Spectral gap of a quantum graph with 14 vertices and 22 wires

The wires are AB, AC, BD, BM, CE, CJ, CL, DN, EF, FG, GI, GJ, IL, KL of length 1; AH, AK, DL, EJ, FH, GK, HJ, IK of length 2. The Hamiltonian is −d²/dx², with ψ continuous and outgoing slopes that add up to zero at each vertex, so λ₁ = 0. Bound the gap λ₂. Does an extra wire raise it or lower it?

Bounds are rounded outwards (lower ones down, upper ones up). Percentages and ratios come from the printed bounds.

Cutting BM or DN disconnects the graph, so rearrangement compares it only with an interval of the same length 30 (Nicaise): λ₂ ≥ π²/900 ≥ 0.0109.

From above, take ψ linear on each wire, with A = 2, B = 7, C = −1, D = 9, E = −3, F = −4, G = −3, H = −3, I = −1, J = −3, K = 0, L = 1, M = 8, N = 10.

wire | ℓ | ∫ψ′² | ∫ψ | ∫ψ²
AB | 1 | 25 | 9/2 | 67/3
AC | 1 | 9 | 1/2 | 1
AH | 2 | 25/2 | −1 | 14/3
AK | 2 | 2 | 2 | 8/3
BD | 1 | 4 | 8 | 193/3
BM | 1 | 1 | 15/2 | 169/3
CE | 1 | 4 | −2 | 13/3
CJ | 1 | 4 | −2 | 13/3
CL | 1 | 4 | 0 | 1/3
DL | 2 | 32 | 10 | 182/3
DN | 1 | 1 | 19/2 | 271/3
EF | 1 | 1 | −7/2 | 37/3
EJ | 2 | 0 | −6 | 18
FG | 1 | 1 | −7/2 | 37/3
FH | 2 | 1/2 | −7 | 74/3
GI | 1 | 4 | −2 | 13/3
GJ | 1 | 0 | −3 | 9
GK | 2 | 9/2 | −3 | 6
HJ | 2 | 0 | −6 | 18
IK | 2 | 1/2 | −1 | 2/3
IL | 1 | 4 | 0 | 1/3
KL | 1 | 1 | 1/2 | 1/3
all | 30 | 115 | 5/2 | 1252/3

With its mean removed, λ₂ ≤ 115/(1252/3 − (5/2)²/30) = 920/3337 ≤ 0.2757.

On all such functions, ∫ψ′² − 0.27∫ψ² has the diagonal (2.46, 2.73, 3.64, 2.14, 2.14, 2.14, 3.05, 0.96, 2.14, 2.46, 1.87, 3.05, 0.91, 0.91) and the off-diagonals −1.045 for ℓ = 1 and −0.59 for ℓ = 2. Of its pivots 2.46, 2.29, 3.11, 1.65, 1.79, 1.53, 2.34, 0.382, 1.57, −4.68, 1.91, 2.34, 0.338, 0.013, one is negative, so these functions' gap exceeds 0.27. The rest of a general ψ vanishes at the vertices, adds its energy without a cross term, and costs at least π²/4. By Cauchy–Schwarz, 1/λ₂ ≤ 1/0.27 + 4/π², so λ₂ ≥ 0.2433. Dividing the wires into equal elements, the same two arguments give:

length | nodes | lower | upper | width/upper | time
1 | 22 | 0.2602 | 0.2673 | 2.7% | 1 ms
1/2 | 52 | 0.2612 | 0.2630 | 0.68% | 4 ms
1/4 | 112 | 0.26145 | 0.26189 | 0.17% | 10 ms
1/8 | 232 | 0.26151 | 0.26162 | 0.042% | 50 ms

On a wire of length ℓ, a solution of energy k² is fixed by its end values, which allows an exact count. The number of levels below k² is Σ⌊kℓ/π⌋ plus the number of negative Gaussian pivots of the vertex matrix with diagonal Σ cot kℓ and off-diagonals −1/sin kℓ.

Here every kℓ is below π, so only the pivots count.

k | pivots, A to N | count
0.5114 | 4.78, 4.47, 6.08, 3.21, 3.48, 2.98, 4.55, 0.656, 3.01, −11.3, 3.60, 4.30, 0.660, 6.5×10⁻⁶ | 1
0.51141 | 4.78, 4.47, 6.08, 3.21, 3.48, 2.98, 4.55, 0.656, 3.01, −11.3, 3.60, 4.29, 0.660, −8.6×10⁻⁵ | 2

The count alone gives 0.261529 ≤ λ₂ ≤ 0.261541, and its lower bound is 24 times the first one.

An extra wire adds both a connection and some length. The same count is repeated for four of the 91 pairs of vertices, starting where the trial ψ differs most.

added | ℓ | trial ψ at its vertices | new λ₂ ≥ | new λ₂ ≤ | change of midpoint
FN | 1 | −4, 10 | 0.40698 | 0.40699 | +56%
FN | 3 | −4, 10 | 0.31444 | 0.31445 | +20%
FN | 8 | −4, 10 | 0.11883 | 0.11884 | −55%
DK | 1 | 9, 0 | 0.29730 | 0.29731 | +14%
DK | 3 | 9, 0 | 0.24686 | 0.24687 | −5.6%
DK | 8 | 9, 0 | 0.12854 | 0.12855 | −51%
AI | 1 | 2, −1 | 0.26615 | 0.26616 | +1.8%
AI | 3 | 2, −1 | 0.26309 | 0.26310 | +0.60%
AI | 8 | 2, −1 | 0.15760 | 0.15761 | −40%
EF | 1 | −3, −4 | 0.25407 | 0.25408 | −2.9%
EF | 3 | −3, −4 | 0.23310 | 0.23311 | −11%
EF | 8 | −3, −4 | 0.12596 | 0.12597 | −52%

Among these, the largest rise is 56%, for FN of length 1, and the largest fall is 55%, for FN of length 8.